Two-sided bounds on the ionization energies of trans-HNPH

HNPH is a chain H–N–P–H′ with dihedral angle τ (0° is cis), with z pointing from N to P and H in the yz plane on the +y side. It has N–H = 1.03 Å, N–P = 1.59 Å, P–H′ = 1.45 Å, ∠HNP = 109°, ∠H′PN = 99° and τ = 180°. Ĥ is the Coulomb Hamiltonian of 8 electrons (16 more are frozen) in 8 orbitals: 8a′² 9a′² 2a″² 10a′² of Hartree–Fock (RHF) in cc-pVDZ, and the span of their 4 most occupied MP2 natural virtuals. Its rounded integrals define a finite-basis problem, not the continuum one. Energies are in eV, with totals counted from E(RHF) = −396.302 Eh. The Fock levels are 8a′ −15.55 (46% on N), 9a′ −14.44 (50% on N), 2a″ −11.33 (59% on N), 10a′ −10.22 (50% on P), 3a″ 4.17 (55% on P), 11a′ 9.24 (61% on P), 12a′ 15.07 (53% on P) and 13a′ 23.58. Percentages are uncertified weights of orbitals on atoms and, below, of vectors in excitations i → a of the RHF determinant (only the largest are listed).

ψ is the lowest of 924 ¹A′ states (in Cs). Bound the vertical ionization energies I₁ ≤ I₂ ≤ …, counted within each symmetry, to ²A′ and ²A″ states of HNPH⁺ in the same orbitals, with trial spaces of up to n + 1 holes and n particles (1h, 2h1p, …) and sharp floors under higher levels. Bounds are rounded outwards. Widths are taken from the printed bounds; other table entries, intermediate steps and diagnostics use unrounded values.

As exceptions, the intervals for I + ε and comparisons between bounds come from the printed numbers. In the tables, the Ritz value θ₁ is an upper bound, and so is rounded up.

A converged Temple bound fixes ψ's energy at −2.4979. Counted from there, Ritz values θ_j are upper bounds on I_j. Let W be the Gram matrix of their residuals, with W₁₁ = σ₁². Let β_m be level m + 1, rounded down after an untimed diagonalization and proved by a Cholesky factorization, so that I_(m+1) ≥ β_m. If θ_m < β_m, the eigenvalues of the m×m matrix θ_j δ_jk − W_jk/√((β_m − θ_j)(β_m − θ_k)) are lower bounds on I₁ to I_m (Lehmann; Temple for m = 1).

²A′ has 1204 states, beginning with 86% 10a′ hole, 66% 9a′ hole, 63% 8a′ hole and 76% 2a″ 10a′ → 3a″, and β₁ = 12.90, β₂ = 15.14 and β₃ = 15.55. The bare 10a′ hole has θ = 10.220 + 2.498, and 32% of its variance is from 2h1p terms; its largest part is 12% 2a″² 10a′ → 3a″². At 3h2p, θ₁ = 9.663, θ₂ = 13.235, W₁₁ = 14.79, W₂₂ = 16.91 and |W₁₂| = 4.326. Temple gives I₁ ≥ 9.663 − 14.79/(12.90 − 9.663) ≈ 5.09. For m = 2 the diagonal is 9.663 − 14.79/5.477 = 6.96 and 13.235 − 16.91/1.905 = 4.36, and the coupling 4.326/√(5.477×1.905) = 1.34, so I₁ ≥ 3.79 and I₂ ≥ 7.52.
space | size | ms | θ₁ | σ₁ | I₁ ≥ (m = 1) | I₁ ≥ (m = 2) | I₁ ≥ (m = 3) | I₂ without β₁ | I₃ without β₂
1h | 3 | 6 | 12.72 | 10.8 | −631 | – | – | ≤ 16.95 | ≤ 18.05
2h1p | 39 | 6 | 10.92 | 7.34 | −16.27 | −127 | – | [−0.24, 14.64] | ≤ 16.93
3h2p | 215 | 9 | 9.67 | 3.85 | 5.09 | 3.79 | −56.17 | [7.52, 13.24] | [7.86, 15.38]
4h3p | 602 | 42 | 9.47 | 1.96 | 8.34 | 8.55 | 2.70 | [11.08, 12.98] | [11.42, 15.22]
5h4p | 989 | 150 | 9.415 | 0.664 | 9.287 | 9.336 | 9.341 | [12.74, 12.92] | [14.16, 15.16]
6h5p | 1165 | 250 | 9.4097 | 0.201 | 9.3980 | 9.4025 | 9.4030 | [12.889, 12.910] | [15.03, 15.15]
At 6h5p, m = 3 is 1.7 times as tight as Temple. At 3h2p, m = 3 is 14 times looser than Temple.

²A″ has 1148 states, beginning with 91% 2a″ hole, 82% 10a′² → 3a″, 85% 9a′ 10a′ → 3a″ and 73% 2a″² → 3a″, and β₁ = 14.52, β₂ = 17.74 and β₃ = 18.84. The bare 2a″ hole has θ = 11.329 + 2.498, and 26% of its variance is from 2h1p terms; its largest part is 6.7% 8a′ 2a″² → 3a″ 12a′. At 3h2p, Temple gives I₁ ≥ 11.544 − 3.094²/(14.52 − 11.544) ≈ 8.32.
space | size | ms | θ₁ | σ₁ | I₁ ≥ (m = 1) | I₁ ≥ (m = 2) | I₁ ≥ (m = 3)
1h | 1 | 2 | 13.83 | 9.54 | −118 | – | –
2h1p | 29 | 5 | 12.75 | 7.49 | −18.88 | −14.94 | –
3h2p | 197 | 7 | 11.55 | 3.09 | 8.32 | 4.94 | −55.44
4h3p | 574 | 27 | 11.43 | 1.56 | 10.63 | 11.03 | 11.09
5h4p | 951 | 100 | 11.395 | 0.479 | 11.321 | 11.358 | 11.363
6h5p | 1119 | 170 | 11.3924 | 0.141 | 11.3859 | 11.3892 | 11.3896
At 4h3p, m = 3 is 2.4 times as tight as Temple. At 3h2p, m = 3 is 21 times looser than Temple.

The best bounds, including those from β, compare with Koopmans' theorem (ε is the Fock level, as rounded) as follows, for the distinct tabulated levels enclosed to within 2 eV:
state | largest part | I | width/I | Koopmans' −ε | I + ε
1 ²A′ | 86% 10a′ hole | [9.4030, 9.4097] | 0.071% | 10.22 | [−0.8170, −0.8103]
1 ²A″ | 91% 2a″ hole | [11.3896, 11.3924] | 0.025% | 11.33 | [0.0596, 0.0624]
2 ²A′ | 66% 9a′ hole | [12.90, 12.910] | 0.077% | 14.44 | [−1.540, −1.530]
3 ²A′ | 63% 8a′ hole | [15.14, 15.15] | 0.066% | 15.55 | [−0.41, −0.40]